Sturmian bounds for H₇⁶⁺ as a centred trigonal antiprism

Nucleus 1 (charge 1) is at (0,0,0); nuclei 2–4 (charge 1) are at height z = 3, 1.5 from the z axis, at azimuths 0°, 120° and 240°; nuclei 5–7 (charge 1) are at height z = −3, 1.5 from the z axis, at azimuths 60°, 180° and 300°. They are held fixed. An electron in ℝ³, at distances r₁, …, r₇ from them, has H = −½Δ − 1/r₁ − … − 1/r₇ in atomic units. We enclose its ground energy E.

Bounds are rounded outwards (lower ones down, upper ones up), and the ratios Mv/v up for E's lower bound and down for its upper one. Gaps and percentages of −E come from the printed bounds.

The point group D₃d makes the sites within {2–7} equivalent. The table gives the distances Rᵢⱼ, the potential of the other charges Zⱼ, and ⟨H⟩ (rounded up) in each nucleus's own 1s orbital. Distances, overlaps and matrices are shown rounded, but used unrounded.
site | to 1 | to 2 | to 3 | to 4 | to 5 | to 6 | to 7 | Σ Zⱼ/Rᵢⱼ | 1s energy
1 | 0 | 3.35 | 3.35 | 3.35 | 3.35 | 3.35 | 3.35 | 1.79 | −2.27
2 | 3.35 | 0 | 2.60 | 2.60 | 6.18 | 6.71 | 6.18 | 1.54 | −2.02
Site 1 gives E ≤ −2.27, and merging all 7 units of charge gives E ≥ −24.5.

In the inner product of −½Δ + k²/2, k/rᵢ = Σₙ Pᵢₙ/n, where Pᵢₙ projects on the n² Sturmians of shell n about site i (hydrogen orbitals, all with exponent k). So H ≥ −k²/2 exactly when K = Σ ZᵢPᵢₙ/n is at most k (Birman–Schwinger). Past shell N, replacing 1/n by 1/(N+1) raises K and gives a lower bound on E, while replacing it by 0 gives an upper bound. As Σₙ Pᵢₙ = 1, either leaves a finite matrix.

For N = 1, K ≤ 3.5 + ½Σ ZᵢPᵢ₁, and that sum's nonzero eigenvalues are those of Mᵢⱼ = S(Rᵢⱼ)Zⱼ, with the overlap S(R) = (1+kR)e^(−kR). For a positive v, the top one lies between the least and greatest (Mv)ᵢ/vᵢ (Collatz–Wielandt). At k = 4.1, S(2.60) = 0.00028 and the rest are under 0.0005. With v = 1 the greatest ratio is 1.001. So K ≤ 3.5 + 1.001/2 ≤ 4.1, and E ≥ −8.405.
For the upper bound, K ≥ Σ ZᵢPᵢ₁. At k = 1.32, S(2.60) = 0.144, S(3.35) = 0.065, S(6.18) = 0.0026 and S(6.71) = 0.0014. Here are M, with its columns summed over equivalent sites, and a v:
M | 1 | 2–7 | v | Mv/v
1 | 1 | 0.389 | 1 | 1.388
2 | 0.065 | 1.294 | 1 | 1.358
So K reaches 1.358 ≥ 1.32, and E ≤ −0.8712.

More shells, with k tuned, give these bounds in interval arithmetic. Only functions invariant under D₃d are needed, as the ground state is positive.
N | functions | tail 7/(N+1) | lower | upper | gap/(−E) | time
1 | 2 | 7/2 | −8.01 | −0.90 | 300% | 20 ms
2 | 6 | 7/3 | −4.52 | −1.27 | 137% | 20 ms
3 | 14 | 7/4 | −3.23 | −1.64 | 67% | 20 ms
4 | 26 | 7/5 | −2.74 | −1.87 | 37% | 20 ms
6 | 70 | 1 | −2.45 | −2.25 | 8.4% | 20 ms
8 | 148 | 7/9 | −2.395 | −2.334 | 2.6% | 40 ms
12 | 440 | 7/13 | −2.381 | −2.366 | 0.63% | 0.2 s
16 | 978 | 7/17 | −2.3772 | −2.3714 | 0.24% | 1.2 s
20 | 1836 | 1/3 | −2.3762 | −2.3730 | 0.13% | 4.4 s
From N = 12 to 20 the gap falls like N^−3.0. The upper bound passes site 1's −2.27 by N = 8. An uncertified Ritz calculation in 301 Gaussians gives −2.3749.

A cut only misprices the weight beyond it. Here, uncertified, are the N = 20 trial state's weights ⟨Pᵢₙ⟩ in percent, the Gaussians' ⟨1/rᵢ⟩ = −∂E/∂Zᵢ, and the same derivative of the N = 2 lower bound.
site | n=1 | 2 | 3 | 4 | 5 | 6 | n>6 | ⟨1/rᵢ⟩ | at N=2
1 | 31.3 | 22.8 | 16.9 | 16.1 | 9.1 | 1.3 | 2.5 | 0.705 | 1.04
2 | 5.0 | 8.8 | 15.0 | 17.8 | 16.1 | 14.3 | 23.0 | 0.352 | 1.31
So ⟨−½Δ⟩ ≈ −2.375 + 0.705 + 6×0.352 ≈ 0.44. Cutting only some sites from 12 shells to 2 drops the lower bound from −2.381 to −4.501 for {2–7} (89% of −E) and −2.454 for {1} (3.1%).

Taking one nucleus away, with the others fixed, releases its repulsion less the rise in E:
removed | N | new E | repulsion lost | net energy released
1 | 16 | [−1.9491, −1.9393] | [1.7888, 1.7889] | [1.351, 1.365]
2 | 9 | [−2.156, −2.121] | [1.5403, 1.5404] | [1.285, 1.324]
Losing nucleus 1 provably releases most among these.